A separable force with a repulsive part

(a) An s wave u(r), with u(0) = 0, has the energy ∫u′² − g(∫Au)² + h(∫Bu)², where A = e^(−r/2), B = e^(−2r), g = 8 and h = 6. Enclose its lowest energy E₀.
(b) As in (a), with h = 48.
(c) As in (a), with h = 100.

Bounds are rounded outwards (lower ones down, upper ones up), and the test's values are rounded towards 1. Gaps and percentages come from the rounded numbers as printed.

(a) Dropping both positive terms, E₀ ≥ −g∫A² = −8(1) = −8. To keep the kinetic energy, let [·, ·] be the form of the inverse of κ² − d²/dr², so that [e^(−ar), e^(−br)] = 1/((a + b)(a + κ)(b + κ)). By Cauchy–Schwarz, E₀ ≥ −κ² exactly when g([A, A] − [A, B]²/(1/h + [B, B])) ≤ 1.

Without the repulsion, κ = 5/2 passes, as g[A, A] = 8(1/9) = 8/9 ≤ 1. So E₀ ≥ −25/4.

At κ = 7/3, [A, A] = 36/289, [A, B] = 36/1105 and [B, B] = 9/676. The test gives 8(36/289 − (36/1105)²/(365/2028)) ≤ 0.95, so E₀ ≥ −49/9.

At κ = 9/4, [A, A] = 16/121, [A, B] = 32/935 and [B, B] = 4/289. The test gives 8(16/121 − (32/935)²/(313/1734)) ≥ 1.0059, so E₀ < −81/16.

So −5.45 ≤ E₀ ≤ −5.06, a gap of 7.6% of the binding energy. Numerically (uncertified) E₀ ≈ −5.100. On the same scale the lower bounds −8.00, −6.25 and −5.45 miss it by 57%, 23% and 6.9%, and the upper by 0.78%.

(b) Dropping both positive terms, E₀ ≥ −g∫A² = −8(1) = −8.

Without the repulsion, κ = 5/2 passes, as g[A, A] = 8(1/9) = 8/9 ≤ 1. So E₀ ≥ −25/4.

At κ = 2, [A, A] = 4/25, [A, B] = 1/25 and [B, B] = 1/64. The test gives 8(4/25 − (1/25)²/(7/192)) ≤ 0.929, so E₀ ≥ −4.

At κ = 7/4, [A, A] = 16/81, [A, B] = 32/675 and [B, B] = 4/225. The test gives 8(16/81 − (32/675)²/(139/3600)) ≥ 1.11, so E₀ < −49/16.

So −4.00 ≤ E₀ ≤ −3.06, a gap of 26% of the binding energy. Numerically (uncertified) E₀ ≈ −3.594. On the same scale the lower bounds −8.00, −6.25 and −4.00 miss it by 123%, 74% and 11%, and the upper by 15%.

(c) Dropping both positive terms, E₀ ≥ −g∫A² = −8(1) = −8.

Without the repulsion, κ = 5/2 passes, as g[A, A] = 8(1/9) = 8/9 ≤ 1. So E₀ ≥ −25/4.

At κ = 5/3, [A, A] = 36/169, [A, B] = 36/715 and [B, B] = 9/484. The test gives 8(36/169 − (36/715)²/(173/6050)) ≤ 0.995, so E₀ ≥ −25/9.

At κ = 8/5, [A, A] = 100/441, [A, B] = 10/189 and [B, B] = 25/1296. The test gives 8(100/441 − (10/189)²/(949/32400)) ≥ 1.049, so E₀ < −64/25.

So −2.778 ≤ E₀ ≤ −2.560, a gap of 7.9% of the binding energy. Numerically (uncertified) E₀ ≈ −2.7562. On the same scale the lower bounds −8.000, −6.250 and −2.778 miss it by 190%, 127% and 0.79%, and the upper by 7.1%.